Orientation of AlCN in 150 kV/cm and 300 GW/cm²

Treat AlCN as a rigid linear rotor with B = 4.955 GHz. A static field of 150 kV/cm acts on its dipole of 3.64 D, and a nonresonant laser of 300 GW/cm², polarized along that field, acts on its polarizability anisotropy of 2.5 Å³ (B3LYP/def2-TZVPPD). The coupling is 0.5034 GHz per D·kV/cm and 0.3163 GHz per Å³·GW/cm². In units of B, rounded, with constants dropped and nuclear spin ignored,

H = J² − 55.5 cos θ − 47.9 cos²θ,

where θ is the angle between axis and field. The angular momentum J has projection M = 3 on the field. Bound the lowest energy E in this sector, and its ⟨cos θ⟩. All claims are about this model, not about experiment.

Bounds, including derived ones and the tabulated min U and max U, are rounded outwards (lower ones down, upper ones up). Slacks come from the printed numbers.

Put c = cos θ and write the state's θ dependence as (1 − c²)^(3/2)f(c). Then H takes f to −(1 − c²)f″ + 8cf′ + (12 − 55.5c − 47.9c²)f. Dropping the derivatives gives E ≥ −91.40, from c = 1. The field-free state f = 1 has ⟨c⟩ = 0 and ⟨c²⟩ = 1/9, so E ≤ 6.68.

For f = exp(∫W dc) the local energy is

U = 12 − 55.5c − 47.9c² + 8cW − (1 − c²)(W′ + W²),

and Barta's inequalities put E between its least and greatest values on [−1, 1]. The least is concave in W, so finding a good polynomial W is a convex problem.

W = 6.9256 gives U ≈ −35.963935 − 0.0952c + 0.063935c², with minimum −35.99937 at c = 0.74.

W = 6.927253 − 0.002065c gives U ≈ −35.9847691 − 0.0533664c + 0.0682449c² − 0.0286096c³ + 4.3×10⁻⁶ c⁴, with minima −35.998498 at c = 0.69 and −35.998496 at c = 1.

W = 6.9281282 − 0.004077c + 0.001165c² gives U ≈ −35.99488336 − 0.02081244c + 0.0461082c² − 0.04483246c³ + 0.0161578c⁴ − 9.5×10⁻⁶ c⁵ + 1.36×10⁻⁶ c⁶, with minima −35.9983635 at c = 0.56 and −35.9983635 at c = 0.83.

In the table, Ritz's upper bound uses a polynomial f of one degree more than W. Degree 25 gives E ≤ −35.99835345, which is 42.7 below the field-free state's energy. Slack is the distance from min U up to that bound, relative to 42.7. The moments are those of the dual optimum, an uncertified distribution on the lowest points of U.

degree of W | min U | slack | max U | Ritz | ⟨c⟩ | ⟨c²⟩ | time
0 | −35.9994 | 0.0025% | −35.80 | −11 | 0.752 | 0.566 | 50 ms
1 | −35.99850 | 0.00034% | −35.83 | −23 | 0.745 | 0.569 | 80 ms
2 | −35.998364 | 2.5×10⁻⁵% | −35.86 | −30.5 | 0.744 | 0.570 | 100 ms
3 | −35.9983553 | 4.3×10⁻⁶% | −35.89 | −33.9 | 0.744 | 0.570 | 100 ms

The state of degree 25 has ⟨c⟩ = 0.744 and ⟨c²⟩ = 0.570. Altogether −35.9983553 ≤ E ≤ −35.99835345, or about −178.4 GHz for AlCN. Barta's lower bound is closer than Ritz's upper one in every row. The constant W = 55.5/8 would make U flat, and the bound exact, if the cos²θ coupling were W² ≈ 48.1 in place of 47.9.

E is concave in the coupling x = 55.5 of cos θ, with slope −⟨cos θ⟩. Lower bounds on either side (each from its own W), with the Ritz bound at x (rounded up), therefore enclose the slope. W of degree 0 gives E ≥ −35.9242 at x = 55.4 and E ≥ −36.0746 at 55.6, so (−35.9242 + 35.9983)/0.1 ≤ ⟨cos θ⟩ ≤ (−35.9983 + 36.0746)/0.1, or 0.741 ≤ ⟨cos θ⟩ ≤ 0.763. W of degree 1 gives E ≥ −35.92396 at x = 55.4 and E ≥ −36.07306 at 55.6, so (−35.92396 + 35.99835)/0.1 ≤ ⟨cos θ⟩ ≤ (−35.99835 + 36.07306)/0.1, or 0.7439 ≤ ⟨cos θ⟩ ≤ 0.7471. W of degree 3 gives E ≥ −35.9760235 at x = 55.47 and E ≥ −36.0206881 at 55.53, so (−35.9760235 + 35.9983534)/0.03 ≤ ⟨cos θ⟩ ≤ (−35.9983534 + 36.0206881)/0.03, or 0.74433 ≤ ⟨cos θ⟩ ≤ 0.74449. The mean dipole of AlCN along the field is between 2.70936 and 2.70995 D.

Gaps and ratios use the printed bounds unless stated. Intermediate decimals and uncertified values are each rounded from full precision. The final lower bound is the table's at degree 3.